Band bottom of a tetragonal array of quantum dots with space group P4/nmm

A particle in the infinite continuum has H = −∇²/(4π²) + V. The cell is spanned by perpendicular vectors of lengths 1, 1 and 0.8. With centres in fractional coordinates, V = −0.3 in balls of radius 0.28 centred at (1/4, 1/4, 0.15) and (3/4, 3/4, 0.85); and V = 0 elsewhere. Bound its least energy E₀.

Bounds are rounded outwards (lower ones down, upper ones up), and each term in a sum's upper bound is rounded up. Percentage widths come from the printed numbers.

The balls fill f = 2×(4π/3)×0.28³/0.8 ≈ 0.2298808 of the cell. So ⟨V⟩ ≈ −0.0689642, its variance is σ² ≈ 0.015933, and −0.3 ≤ E₀ ≤ −0.06896. Wave vectors are listed in the reciprocal basis, so exp(2πi G·r) is periodic for integers G = (h, j, l), and |G|² = h² + j² + 1.5625l². The ground state is periodic, and every wave but the constant has kinetic energy t = |G|² ≥ 1. Temple's bound is ⟨V⟩ − σ²/(1 − 0.3 − ⟨V⟩) ≥ −0.0897. Capping all those t at 1 lowers H to 1 + V minus the projector on the constant. So E is a lower bound if 1 + V − E is positive, with harmonic mean at least 1. At E = −0.08757 that mean is 1/(0.2298808/0.78757 + 0.7701192/1.08757) ≈ 1.000004.

The Fourier coefficients are V(G) = V f F S, where F = 3(sin x − x cos x)/x³ at x = 2π|G| × radius, and S is the mean of exp(−2πi G·r) over the centres. Let w sum |V(G)|² over a set of equivalent G, so that by Parseval the w total σ². Among the first shells, it vanishes for (1, 0, 0) and (2, 1, 0). Off the constant, H ≥ t − 0.3, so by the Schur complement any E below 0.7 with Σ w/(t − 0.3 − E) ≤ ⟨V⟩ − E is a lower bound. Try E = −0.07544, with F and w calculated from unrounded values:

G | count | t | x | F | S | w | w/(t − 0.22456) ≤
(0, 0, 1) | 2 | 1.5625 | 2.20 | 0.593 | 0.588 | 0.001155 | 0.000864
(1, 1, 0) | 4 | 2 | 2.49 | 0.503 | −1 | 0.004817 | 0.002714
(1, 0, 1) | 8 | 2.5625 | 2.82 | 0.401 | −0.809 | 0.004011 | 0.001716
(1, 1, 1) | 8 | 3.5625 | 3.32 | 0.253 | −0.588 | 0.0008424 | 0.000253
(2, 0, 0) | 4 | 4 | 3.52 | 0.200 | −1 | 0.000761 | 0.000202
(2, 0, 1) | 8 | 5.5625 | 4.15 | 0.058 | −0.588 | 4.35×10⁻⁵ | 0.000009

The remaining 0.004303, or 27% of σ², has t ≥ 6.25 and adds at most 0.000715. The total, 0.006473, is under ⟨V⟩ − E ≥ 0.006475, so E₀ ≥ −0.07544, which beats −0.08757.

In real space, cut out a ball of radius 0.373 around each dot, with a free (Neumann) wall, which can only lower the energy. These don't overlap, and H ≥ 0 between them. At E = −0.13103 the radial solution sin(qr)/r has q ≈ 2.5828, no node, and u′/u ≈ −0.645 at r = 0.28. The outer solution, with decay rate 2.2744 and no slope at the wall, has the lower value −0.646 there. Joined, they make a positive u with Hu ≥ Eu, so E₀ ≥ −0.13103, which is no better than −0.07544.

Now keep all waves below t = Λ, and write [g] for a function's matrix in them. Schur's bound subtracts ([V²] − [V]²)/(Λ − 0.3 − E) from [V]. Capping the kinetic energy at Λ replaces [V] by [1/(Λ + V − E)]⁻¹ − Λ + E, since a positive g is at least [1/g]⁻¹. Either way, E is a lower bound if t plus that matrix has no eigenvalue below E.

waves | Λ | Ritz (upper) | Schur | capped | width/(⟨V⟩ − E₀) | time
1 | 1 | −0.068 | −0.090 | −0.088 | 354% | 4 ms
19 | 3.56 | −0.0739 | −0.0759 | −0.0758 | 34% | 6 ms
47 | 6.25 | −0.07442 | −0.07518 | −0.07516 | 13% | 9 ms
153 | 13 | −0.07455 | −0.07481 | −0.07481 | 4.6% | 37 ms
395 | 24.25 | −0.07459 | −0.07471 | −0.07471 | 2.1% | 0.2 s
1011 | 45 | −0.074617 | −0.074660 | −0.074660 | 0.76% | 2.5 s

So −0.074660 ≤ E₀ ≤ −0.074617. The table's percentages take ⟨V⟩ − E₀ as 0.0056528. From 153 waves on, the width falls about as Λ^−1.4. The Ritz state has kinetic energy 0.0060, and 27% of its weight in the balls, which fill 23%.

Second-order perturbation theory has Σw/t ≈ 0.000739 + 0.002409 + 0.001565 + 0.000236 + 0.000190 + 0.000008, plus at most 0.000689. Its energy, in [−0.07481, −0.07411], isn't placed on either side of E₀ by these bounds.

At other strengths:

V scaled by | ⟨V⟩ | capped, one wave | E₀ from 395 waves
−1 | 0.06896 | 0.05541 | [0.063865, 0.063959]
0.25 | −0.01724 | −0.01828 | [−0.017585, −0.017577]
1 | −0.06896 | −0.08757 | [−0.07471, −0.07459]
4 | −0.27586 | −0.63466 | [−0.3834, −0.3814]